Raising a lower bound with many small moment matrices: 5 electrons in 5 orbitals of the methyleneamidogen radical with the three bonds at C each 32° out of plane

The methyleneamidogen radical (CH₂N, SMILES C=[N]), with the three bonds at C each 32° out of plane. Its heavy atoms lie in the xy plane. Bond lengths in Å: C–N 1.21; C–H3 1.10. We keep 5 electrons in 5 atom-centred combinations of ROHF/cc-pVDZ orbitals of the doublet, and freeze the other 10. They are 1 = sp(C→H3), 2 = s(H3), 3 = sp(C), 4 = p(N), 5 = p′(N).

Let a_p and b_p remove an up and a down electron from orbital p, and E_pq = a_p†a_q + b_p†b_q. Then H = Σ h_pq E_pq + ½ Σ (pq|rs) (E_pq E_rs − δ_qr E_ps) is defined by these rounded integrals, with h_pq = h_qp and (pq|rs) = (qp|rs) = (rs|pq). Any others are set to zero. That can drop small repulsion integrals. With that and the rounding, this H is only a model of the active space. Energies are in millihartree.
h11 = −2266, h22 = −1806, h33 = −2095, h44 = −2053, h55 = −2020, h12 = −384, h13 = −19, h14 = −53, h15 = 158, h23 = 60, h24 = −2, h25 = 34, h34 = 134, h35 = −13, h45 = 15
(11|11) = 804, (11|22) = 489, (11|33) = 586, (11|44) = 359, (11|55) = 358, (22|22) = 792, (22|33) = 350, (22|44) = 286, (22|55) = 282, (33|33) = 642, (33|44) = 353, (33|55) = 345, (44|44) = 732, (44|55) = 624, (55|55) = 659
(12|12) = 15, (13|13) = 55, (14|14) = 3, (15|15) = 3, (23|23) = 10, (34|34) = 6, (35|35) = 3, (45|45) = 35
(11|12) = 5, (11|13) = 8, (11|14) = −12, (11|15) = 4, (11|23) = −3, (11|34) = 14, (11|35) = 5, (22|12) = 27, (22|13) = −7, (22|14) = −8, (22|23) = −45, (22|24) = 4, (22|25) = −5, (22|35) = 10, (22|45) = −6, (33|12) = −16, (33|13) = 8, (33|23) = 19, (33|34) = 15, (33|35) = −6, (44|12) = −3, (44|13) = −25, (44|14) = 3, (44|15) = −3, (44|25) = −4, (44|34) = 12, (44|45) = −8, (55|12) = −3, (55|13) = −22, (55|15) = −3, (55|25) = −3, (55|34) = 11, (55|45) = −6
(12|23) = −5, (13|15) = 5, (13|23) = −3, (13|34) = 4

E₀ is the lowest energy of this finite-basis H for 5 electrons with total spin 1/2. ⟨H⟩ is linear in the moments γ_pq = ⟨E_pq⟩ and Γ(pq|rs) = ⟨E_pq E_rs⟩ − δ_qr γ_ps, the spin-free one- and two-electron reduced density matrices (RDMs). As H is real, we can take the state to be real, with γ_pq = γ_qp and Γ(pq|rs) = Γ(rs|pq) = Γ(qp|sr). Minimizing ⟨H⟩ over all values of the moments that meet a chosen set of necessary conditions is a semidefinite program, and gives a lower bound (the variational 2-RDM method, or bootstrap).

Our operators are the excitations E_pq, the triplet excitations M_pq = √6 b_p†a_q, the singlet pairs S_pq = b_q a_p + b_p a_q, the triplet pairs T_pq = √6 a_q a_p, the hole pairs S† and T†, and c_p = √2 a_p and c†. The square roots only clear fractions. Averaging a state over all directions of its spin leaves γ and Γ unchanged, so we always do so, for trial states too. Then γ and Γ determine the averages of our operators' products. Normal ordering gives
⟨S_pq†S_rs⟩ = Γ(pr|qs) + Γ(ps|qr)
⟨T_pq†T_rs⟩ = Γ(pr|qs) − Γ(ps|qr)
For holes, add 2δ_pq w_rs + 2δ_rs w_pq − δ_ps w_rq − δ_rq w_ps to each Γ(pq|rs), where w = δ − γ.

The N-representability conditions that we impose are:
- Sum rules, two for the number of electrons and one for the total spin: Σ γ_pp = 5, Σ_r Γ(pq|rr) = 4γ_pq and Σ Γ(pq|qp) = −4.
- Box bounds: 0 ≤ γ_pp ≤ 2, 0 ≤ Γ(pp|qq) ≤ 4, and any other γ is within ±1 and Γ within ±2.
- ⟨A†A⟩ ≥ 0 for each single operator A above.
- The square O†O has ⟨O†O⟩ ≥ 0 for every real combination O of the operators in a chosen basis, so that their moment matrix ⟨A†B⟩ is positive semidefinite. It has a block for each type of operator, and the constant 1 counts as type E. Complete blocks give the P (S, T), Q (S†, T†) and G (E, M) conditions.

This H is small enough to diagonalize, so we do that first. To make a trial state, we take the main kets of the exact lowest state, and optimize and round their amplitudes. This trial state, which we don't normalize, gives an upper bound. In its kets, pq creates the singlet pair a_p†b_q† + a_q†b_p†, pp creates a_p†b_p†, and a lone p creates a_p†.
ψ = 50|11 34 5⟩ + 50|12 34 5⟩ − 37|12 33 5⟩ + 36|22 34 5⟩ − 35|11 33 5⟩ − 30|22 33 5⟩ − 27|11 44 5⟩ − 24|12 44 5⟩ − 19|33 55 2⟩ − 17|33 55 1⟩ − 15|22 44 5⟩ + 15|34 55 1⟩ + 15|34 55 2⟩ + 10|11 34 2⟩ − 8|24 33 5⟩ − 7|11 44 2⟩ − 7|23 44 5⟩ − 6|11 33 2⟩ − 6|13 44 5⟩ − 6|22 34 1⟩ − 6|44 55 1⟩ − 6|44 55 2⟩ + 5|11 45 3⟩ + 5|12 45 3⟩ − 5|14 33 5⟩ + 5|15 33 2⟩ − 5|15 34 2⟩ − 4|11 24 5⟩ + 4|22 33 1⟩ + 4|22 44 1⟩ + 4|22 45 3⟩ + 3|15 44 2⟩ + 2|13 24 5⟩ − 2|13 44 2⟩ + 2|14 22 5⟩ + 2|23 55 1⟩ + 2|24 33 1⟩ − 2|24 55 1⟩
Its energy is U ≈ −7169.375, and its correlation energy, counted from the determinant of its most occupied natural orbitals, is 56. The orbitals hold 1.09, 0.86, 1.14, 0.87 and 1.05 electrons, each rounded separately. By the gap we mean U minus the lower bound, and by a gain or loss a rise or fall of the lower bound. We also solve with complete blocks beforehand, and use that bound and E₀ to judge our progress and decide when to stop.

We start with these operators in the basis:
Complete blocks: S, T
The bound is then −8040.

Small matrices are cheaper than large ones, so instead of enlarging that basis we now choose small sets of operators of one type, and require each set's own moment matrix to be positive semidefinite. Sets may overlap. A step can start a new set, extend one, or merge two, and its cost is the number of new entries below the diagonal. At each step we look for moves that would rule out the current minimizer, and shortlist them by cheap estimates that use ψ. We try each candidate by solving again, and keep the one that gains most for its cost. Those that we show or work through are picked afterwards: the best of each sort of move, and a random sample of the others. Choices are made before rounding, and ties or very near ties are broken arbitrarily. Gains, losses and computed bounds follow from the rounded gaps, so a very small gain or loss shows as zero. Moments, matrix entries, weights and other diagnostics are each rounded from unrounded values, so they can disagree in the last digits, or show as zero when small. Numbers are computed in floating point unless they are called proved. Proved bounds are rounded outwards, and the windows between them come from the printed numbers. By the minimizer we mean the optimal moments, taken near their analytic centre if they aren't unique.

Steps 1 to 5, showing only what we keep:
step | gap | choice | cost | gain
1 | 871 | start {S12†, S22†} | 1 | 124
2 | 747 | start {S11†, S13†} | 1 | 64
3 | 683 | start {T12†, T15†} | 1 | 58
4 | 625 | start {T13†, T23†} | 1 | 44
5 | 581 | start {S11†, S12†} | 1 | 52

The dual solution is a certificate: it writes ⟨H⟩ as the bound plus nonnegative terms, such as weighted squares. A term's slack is its value in ψ, so the slacks add up to the gap and show where the bound, or ψ, falls short. In a tight certificate, an operator's square can therefore have a large weight only if the operator nearly annihilates ψ. A certificate's split into squares isn't unique, so squares that we quote in different places can come from different splits.

Step 6. The gap is 529. We try 22 candidates, and show 7.
Slack in each block or other part of the certificate, leaving out any that rounds to zero: single operators 59, S 219, S† 50, T 184, T† 17.
candidate | a violated O | ⟨O†O⟩ | in ψ | cost | gain
merge {S12†, S22†} and {S11†, S12†} | S12† + 0.7 S11† + 0.6 S22† | −0.49 | 0.017 | 1 | 32
add S11† to {S12†, S22†} | S12† + 0.7 S11† + 0.6 S22† | −0.49 | 0.017 | 2 | 32
add T45† to {T13†, T23†} | T45† + 0.8 T13† + 0.7 T23† | −1.7 | 1.2 | 2 | 31
start {E11, E44, E55} | E11 − 0.8 E44 − 0.5 E55 | −1.1 | 0.64 | 3 | 58
start {E31, E41} | E41 − 0.7 E31 | −0.82 | 0.17 | 1 | 8
start {E43, E51} | E51 − 0.7 E43 | −0.92 | 1.1 | 1 | 8
start {T35†, T45†} | T45† − 0.5 T35† | −0.84 | 0.70 | 1 | 12
We merge {S12†, S22†} and {S11†, S12†}.

Step 7. The gap is 497. We try 22 candidates, and show 6.
candidate | a violated O | ⟨O†O⟩ | in ψ | cost | gain
add T45† to {T13†, T23†} | T45† + 0.9 T13† + 0.7 T23† | −1.6 | 1.2 | 2 | 24
start {E15, E33, E55} | E33 − 0.9 E55 + 0.8 E15 | −2.3 | 0.51 | 3 | 29
start {E33, E44, E55} | E33 − 0.9 E55 − 0.6 E44 | −1.8 | 0.89 | 3 | 65
start {M14, M24} | M14 + M24 | −1.5 | 0.26 | 1 | 3
start {M43, M53} | M43 − 0.9 M53 | −3.2 | 2.6 | 1 | 10
start {T24†, T34†} | T34† − 0.6 T24† | −1.3 | 0.62 | 1 | 6
We start {E33, E44, E55}.

Step 8. The gap is 432. We try 20 candidates, and show 5.
Terms with most slack, taking at most one from each block: the square of S23 + 0.99 S33 + 0.98 S13 + 0.43 S11 + … with weight 19 has 74; the square of E33 − 0.83 E44 − 0.77 E55 with weight 55 has 63.
The off-diagonal moments that lower the minimizer's energy most, relative to ψ, are γ15 = −0.63 (−0.27 in ψ; coefficient 316 in ⟨H⟩, counting every term with this moment), Γ(13|13) = −0.54 (0.00 in ψ; coefficient 55 in ⟨H⟩), Γ(13|44) = 0.72 (0.12 in ψ; coefficient −50 in ⟨H⟩) and γ25 = −0.48 (−0.06 in ψ; coefficient 68 in ⟨H⟩).
The minimizer has Γ(13|41) = 0.93 (0.49 in ψ; coefficient 0 in ⟨H⟩) and Γ(14|41) = −1.11 (−0.46 in ψ; coefficient 3 in ⟨H⟩). For A = S13† and B = S14†,
⟨A†A⟩ = 2 − γ11 − γ33 + Γ(11|33) + Γ(13|31) = 0.05
⟨A†B⟩ = −γ34 + Γ(11|34) + Γ(13|41) = 0.83, ⟨B†B⟩ = 2 − γ11 − γ44 + Γ(11|44) + Γ(14|41) = 0.13
So O = A − B has ⟨O†O⟩ = −1.5, against 0.10 in ψ.
candidate | a violated O | ⟨O†O⟩ | in ψ | cost | gain
add E11 to {E33, E44, E55} | E11 − 0.8 E55 − 0.7 E44 | −0.70 | 0.77 | 3 | 44
start {M32, M33, M43} | M43 − 0.8 M33 + 0.5 M32 | −4.3 | 0.32 | 3 | 32
start {M33, M43} | M43 − 0.8 M33 | −2.7 | 0.05 | 1 | 23
start {S13†, S14†} | S13† − S14† | −1.5 | 0.10 | 1 | 20
start {S35†, S45†} | S35† − S45† | −1.6 | 0.08 | 1 | 10
We start {M33, M43}.

Step 9. The gap is 409. We try 20 candidates, and show 6.
candidate | a violated O | ⟨O†O⟩ | in ψ | cost | gain
add T25† to {T12†, T15†} | T12† + 0.8 T25† | −1.7 | 0.43 | 2 | 29
start {E14, E33, E54} | E14 − 0.7 E54 − 0.6 E33 | −2.1 | 0.84 | 3 | 17
start {E31, E41} | E41 − 0.7 E31 | −0.91 | 0.17 | 1 | 7
start {M32, M42} | M42 − 0.9 M32 | −2.3 | 0.30 | 1 | 4
start {S11†, S33†, S34†} | S11† + S33† − 0.7 S34† | −2.8 | 0.76 | 3 | 13
start {T12†, T25†} | T12† + 0.8 T25† | −1.7 | 0.43 | 1 | 29
We start {T12†, T25†}.

Step 10. The gap is 380. We try 18 candidates, and show 6.
The minimizer has γ44 = 1.17 (0.87 in ψ), Γ(24|34) = −0.43 (−0.03 in ψ; coefficient 0 in ⟨H⟩), γ22 = 0.79, γ33 = 1.38, Γ(22|33) = 1.21, Γ(23|32) = −0.07 and Γ(44|44) = 0.34. For O = S44† + 0.6 S23†,
⟨O†O⟩ = [4 − 4γ44 + 2Γ(44|44)] + 0.36[2 − γ22 − γ33 + Γ(22|33) + Γ(23|32)] + 2.4Γ(24|34) = 0.00 + 0.35 − 1.03 = −0.68, against 1.0 in ψ.
candidate | a violated O | ⟨O†O⟩ | in ψ | cost | gain
add M13 to {M33, M43} | M43 − 0.9 M33 + 0.8 M13 | −3.5 | 1.1 | 2 | 38
add M23 to {M33, M43} | M23 + M43 − 0.9 M33 | −6.4 | 2.0 | 2 | 31
start {M13, M23, M43} | M23 + M43 + 0.8 M13 | −6.0 | 1.4 | 3 | 22
start {S13†, S33†} | S13† + S33† | −3.3 | 0.54 | 1 | 24
start {S23†, S44†} | S44† + 0.6 S23† | −0.68 | 1.0 | 1 | 11
start {T14†, T23†} | T23† + 0.7 T14† | −0.81 | 0.41 | 1 | 9
We start {S13†, S33†}.

Step 11. The gap is 356. We try 19 candidates, and show 6.
candidate | a violated O | ⟨O†O⟩ | in ψ | cost | gain
merge {S11†, S13†} and {S13†, S33†} | S11† + S13† + S33† | −1.3 | 1.0 | 1 | 13
add E11 to {E33, E44, E55} | E11 − E44 | −0.53 | 0.72 | 3 | 29
add T24† to {T12†, T25†} | T24† − 0.9 T12† | −2.6 | 1.6 | 2 | 33
start {M14, M24} | M14 + 0.9 M24 | −2.9 | 0.21 | 1 | 10
start {T12†, T24†} | T24† − 0.9 T12† | −2.6 | 1.6 | 1 | 16
start {T24†, T34†} | T24† − 0.9 T34† | −2.8 | 1.8 | 1 | 13
We add T24† to {T12†, T25†}.

Step 12. The gap is 323. We try 21 candidates, and show 6.
Slack by part: single operators 22, E 63, M 1, S 111, S† 32, T 79, T† 15.
Terms with most slack: the square of E33 − 0.93 E55 − 0.55 E44 with weight 75 has 63; the square of S11 + 0.88 S33 + 0.59 S23 − 0.23 S34 + … with weight 20 has 49; the square of T45 + 0.98 T13 − 0.62 T12 − 0.28 T25 + … with weight 13 has 32.
Off the diagonal, the energy is lowered most by γ15 = −0.59 (−0.27 in ψ; coefficient 316 in ⟨H⟩), γ23 = −0.30 (0.03 in ψ; coefficient 120 in ⟨H⟩) and Γ(13|44) = 0.64 (0.12 in ψ; coefficient −50 in ⟨H⟩).
candidate | a violated O | ⟨O†O⟩ | in ψ | cost | gain
merge {S11†, S13†} and {S13†, S33†} | S11† + 0.8 S13† + 0.8 S33† | −1.2 | 0.88 | 1 | 21
add E11 to {E33, E44, E55} | E11 − E44 | −0.92 | 0.72 | 3 | 39
add S11† to {S13†, S33†} | S11† + 0.8 S13† + 0.8 S33† | −1.2 | 0.88 | 2 | 21
add T12† to {T13†, T23†} | T12† − T13† − 0.7 T23† | −2.6 | 0.45 | 2 | 34
start {E11, E34, E44} | E11 − 0.9 E44 + 0.5 E34 | −1.4 | 0.43 | 3 | 18
start {E11, E44} | E11 − E44 | −0.92 | 0.72 | 1 | 12
We merge {S11†, S13†} and {S13†, S33†}.

Step 13. The gap is 302. We try 20 candidates, and show 6.
The minimizer has γ23 = −0.35 (0.03 in ψ; coefficient 120 in ⟨H⟩). For A = T12† and B = T13†,
⟨A†A⟩ = 6 − 3γ11 − 3γ22 + Γ(11|22) − Γ(12|21) = 0.48
⟨A†B⟩ = −3γ23 + Γ(11|23) − Γ(12|31) = 1.28, ⟨B†B⟩ = 6 − 3γ11 − 3γ33 + Γ(11|33) − Γ(13|31) = 0.72
So O = A − 0.9B has ⟨O†O⟩ = −1.2, against 1.5 in ψ.
candidate | a violated O | ⟨O†O⟩ | in ψ | cost | gain
merge {T12†, T15†} and {T13†, T23†} | T12† − T13† − 0.5 T23† | −2.3 | 0.66 | 4 | 39
add T13† to {T12†, T15†} | T12† − 0.9 T13† | −1.2 | 1.5 | 2 | 19
add T12† to {T13†, T23†} | T12† − 0.9 T13† | −1.2 | 1.5 | 2 | 34
start {E11, E44} | E11 − E44 | −0.94 | 0.72 | 1 | 10
start {M14, M24} | M14 + 0.6 M24 | −0.94 | 0.24 | 1 | 2
start {T12†, T13†} | T12† − 0.9 T13† | −1.2 | 1.5 | 1 | 10
We add T12† to {T13†, T23†}.

Step 14. The gap is 268.0. We try 22 candidates, and show 9.
candidate | a violated O | ⟨O†O⟩ | in ψ | cost | gain
merge {T12†, T15†} and {T12†, T13†, T23†} | T13† + 0.9 T23† + 0.8 T15† | −1.4 | 1.0 | 2 | 5.5
add E11 to {E33, E44, E55} | E11 − E44 | −0.52 | 0.72 | 3 | 26.4
add E43 to {E33, E44, E55} | E44 − 0.9 E33 + 0.9 E43 + 0.9 E55 | −1.3 | 0.29 | 3 | 36.3
add S12† to {S11†, S13†, S33†} | S11† + S33† + 0.9 S12† | −1.8 | 0.52 | 3 | 7.6
add S23† to {S11†, S13†, S33†} | S13† + 0.8 S23† | −0.87 | 0.070 | 3 | 8.0
start {M14, M24} | M14 + 0.7 M24 | −0.90 | 0.20 | 1 | 0.9
start {S13†, S23†} | S13† + 0.8 S23† | −0.87 | 0.070 | 1 | 5.9
start {S15†, S44†} | S44† − 0.5 S15† | −0.39 | 1.0 | 1 | 2.8
start {T13†, T24†, T34†} | T34† − 0.8 T24† − 0.5 T13† | −2.2 | 0.49 | 3 | 3.4
We add E43 to {E33, E44, E55}.

Steps 15 to 29, showing only what we keep:
step | gap | choice | cost | gain
15 | 231.7 | start {E11, E44} | 1 | 12.7
16 | 219.0 | add the constant to {E33, E43, E44, E55} | 4 | 27.1
17 | 191.9 | add T14† to {T12†, T15†} | 2 | 13.3
18 | 178.6 | add E34 to {1, E33, E43, E44, E55} | 5 | 19.7
19 | 158.9 | start {T24†, T34†} | 1 | 11.4
20 | 147.5 | merge {E11, E44} and {1, E33, E34, E43, E44, E55} | 5 | 17.4
21 | 130.1 | start {E35, E45} | 1 | 3.3
22 | 126.8 | add M34 to {M33, M43} | 2 | 6.5
23 | 120.3 | start {S15†, S55†} | 1 | 4.1
24 | 116.2 | start {S13†, S14†} | 1 | 6.3
25 | 109.9 | add S15† to {S11†, S12†, S22†} | 3 | 10.8
26 | 99.1 | start {T23†, T34†} | 1 | 2.3
27 | 96.8 | add T35† to {T12†, T24†, T25†} | 3 | 4.7
28 | 92.1 | add E54 to {E35, E45} | 2 | 2.7
29 | 89.4 | add M35 to {M33, M34, M43} | 3 | 3.4

We stop here to keep the program small. We end with 12 sets and 55 entries, for which the bound is −7255.4 and the gap is 86.0:
set | loss if removed
1, E11, E33, E34, E43, E44, E55 | 271
E35, E45, E54 | 15.5
M33, M34, M35, M43 | 13.7
S11†, S13†, S33† | 81.4
S15†, S55† | 5.8
S13†, S14† | 12.1
S11†, S12†, S15†, S22† | 145.8
T12†, T13†, T23† | 0.0
T12†, T14†, T15† | 58.2
T24†, T34† | 0.1
T23†, T34† | 1.9
T12†, T24†, T25†, T35† | 44.7
Merging all the sets of each type would take 115 entries and leave a gap of 62.0.

Completing every block, which gives all of P, Q and G, would leave a gap of 11.54. Adding the T1 and T2 conditions as well, ⟨O†O + OO†⟩ ≥ 0 for every cubic O, would leave 2.505.

The sum-of-squares certificate for the conditions that we chose, rounded to rational numbers and verified in exact arithmetic, proves E₀ ≥ −7255.4. These are some of its main squares:
weight | operator | slack
143 | E44 + 0.76 E55 − 0.47 E34 − 1.02 + … | 8
130 | S22 − 0.54 S12 − 0.11 S23 − 0.09 S15 + … | 5
78 | S11 − 0.77 S12 + 0.26 S15 − 0.14 S14 + … | 2
73 | S12† + 0.81 S22† + 0.43 S11† + 0.05 S15† | 1
43 | T13 − 0.75 T23 − 0.19 T35 + 0.16 T34 + … | 5
30 | T14 − 0.79 T24 + 0.32 T15 − 0.22 T45 + … | 3
The operator S22 − 0.9 S12 takes an electron from the antibonding combination of s(H3) and sp(C→H3), φ2 − 0.9φ1 (where φ_p is orbital p), which holds only 0.04 electrons. So its square averages to only 0.050 in ψ, against 0.54 for S22 alone.
The operator S11 − 1.1 S12 takes an electron from the antibonding combination of sp(C→H3) and s(H3), φ1 − 1.1φ2, which holds only 0.04 electrons. So its square averages to only 0.060 in ψ, against 1.0 for S11 alone.
The operator S12† + 0.9 S22† puts an electron into the bonding combination of sp(C→H3) and s(H3), φ1 + 0.9φ2, which already holds 1.90 electrons. So its square averages to only 0.074 in ψ, against 1.1 for S12† alone.

With the trial state, we have proved −7255.4 ≤ E₀ ≤ −7169.3, a window of 86.1, or 1.5 times ψ's correlation energy. Our earlier diagonalization gave E₀ ≈ −7171.0, so the lower bound is off by 84.4 and the upper by 1.7.